Lower bounds from spin-reflection positivity for 1,1-diphenylethylene in the Hubbard model

The molecule is C₁₄H₁₂, with the SMILES C=C(c1ccccc1)c1ccccc1. Its 14 carbons, numbered in that order, have one π orbital each, and the 15 bonds are 1–2–…–8, 9–10–11–12–13–14, 2–9, 3–8 and 9–14. The Hamiltonian is H = −t Σ hᵢⱼ + U Σ nᵢ↑nᵢ↓, where hᵢⱼ = Σσ (c†ᵢσ cⱼσ + h.c.) hops along a bond. Here t = 1 and U = 4, so energies are in units of t.

E(M) is the lowest energy of this finite lattice model with 14 π electrons and Sᶻ = M, that is, with total spin at least M. We certify these energies and the spin gap.

Bounds are rounded outwards (lower ones down, upper ones up), unless marked ≈. Differences and percentages come from the printed numbers, and errors marked < are rounded up.

Atoms 1, 3, 5, 7, 9, 11 and 13 form one sublattice, against seven in the other, and we start from half the difference, M = 0. Exchange particles and holes for the down spins, with a sign on one sublattice. A state becomes a 3432×3432 matrix W, indexed by the occupations a of seven up electrons and b of seven down holes. H acts as L(W) = TW + WT + D∘W, where T is the spinless hopping, ∘ multiplies entries, and D(a, b) = 28 − 4a·b. The cross term is minus a Gram matrix.

Replacing a Hermitian W by |W| can't raise that term and changes no other, so some lowest state has W₀ ⪰ 0 (Lieb). If W ≻ 0 and L(W) ⪰ eW, then E(0) tr(W₀W) = tr(W₀L(W)) ≥ e tr(W₀W). This matrix form of Barta's bound needs only 3432×3432 factorizations for 11,778,624 amplitudes. The Hückel levels are ±2.307, ±2, ±1.536, ±1 (three times) and ±0.565. W = 1 has L(W) = 2T, so the lowest seven give e ≈ 2×(−9.408) = −18.816. The best determinant found gives −6.9723 and a converged Lanczos vector −8.7351. Errors below are measured from the latter, as shares of the correlation energy between the two, 1.7628.

The matrix exp(−βT) is a projected spin-density-wave state, and multiplying its entries by exp(−gD), a Gutzwiller factor, keeps it positive. With tr W² = 1 and δ = 10⁻⁷ added to the diagonal, the largest e and the Rayleigh quotient bracket E(0) (a dash is below −100):

β | g = 0 | g = 0.1 | g = 0.2
0.5 | [−27, −7.3] | [−10.9, −6.8] | [−12.7, −5.4]
1 | [–, −6.5] | [−16.1, −8.18] | [−10.4, −7.76]
3 | [–, −4.9] | [−42, −7.6] | [−30, −8.37]

The best lower bound here, at β = 1 and g = 0.2, errs by 94%, and the best upper bound, at β = 3 and g = 0.2, by 21%. The latter state's own lower bound is worse than that of W = 1. Lanczos vectors grown from W = 1 needn't be positive, so δ is tuned for their lower bounds.

steps | least eigenvalue of W | δ | E(0) ≥ | error | E(0) ≤ | error
8 | −0.008 | 0.1 | −11.72 | 169% | −8.230 | 29%
16 | −0.002 | 0.03 | −14.99 | 355% | −8.7320 | 0.18%
32 | −10⁻⁶ | 3×10⁻⁵ | −10.89 | 122% | −8.7351 | <0.006%

After 85 Lanczos steps, W's eigenvalues begin 0.652, 0.317, 0.274, 0.226 and 0.144, and 166 of the 3432 are below 10⁻⁷. With δ = 10⁻¹⁰ it proves −8.7359 ≤ E(0) ≤ −8.7351, in 430 s. Other sectors go the same way.

M | size of W | free electrons | E(M) ≥ | E(M) ≤ | E(M) − E(M − 1)
0 | 3432 | −18.816 | −8.7359 | −8.7351 | –
1 | 3003 | −17.686 | −8.2118 | −8.2117 | [0.5233, 0.5242]
2 | 2002 | −15.686 | −7.4337 | −7.4336 | [0.7780, 0.7782]
3 | 1001 | −13.686 | −6.4712 | −6.4711 | [0.9624, 0.9626]
4 | 364 | −11.686 | −5.2322 | −5.2321 | [1.2389, 1.2391]
5 | 91 | −8.614 | −3.8015 | −3.8014 | [1.4306, 1.4308]
6 | 14 | −4.614 | −2.0710 | −2.0709 | [1.7304, 1.7306]
7 | 1 | 0.000 | 0.0000 | 0.0000 | [2.0709, 2.0710]

So the ground state is a singlet, and the lowest state of higher spin is 0.5233 to 0.5242 above it, against 1.130 for free electrons.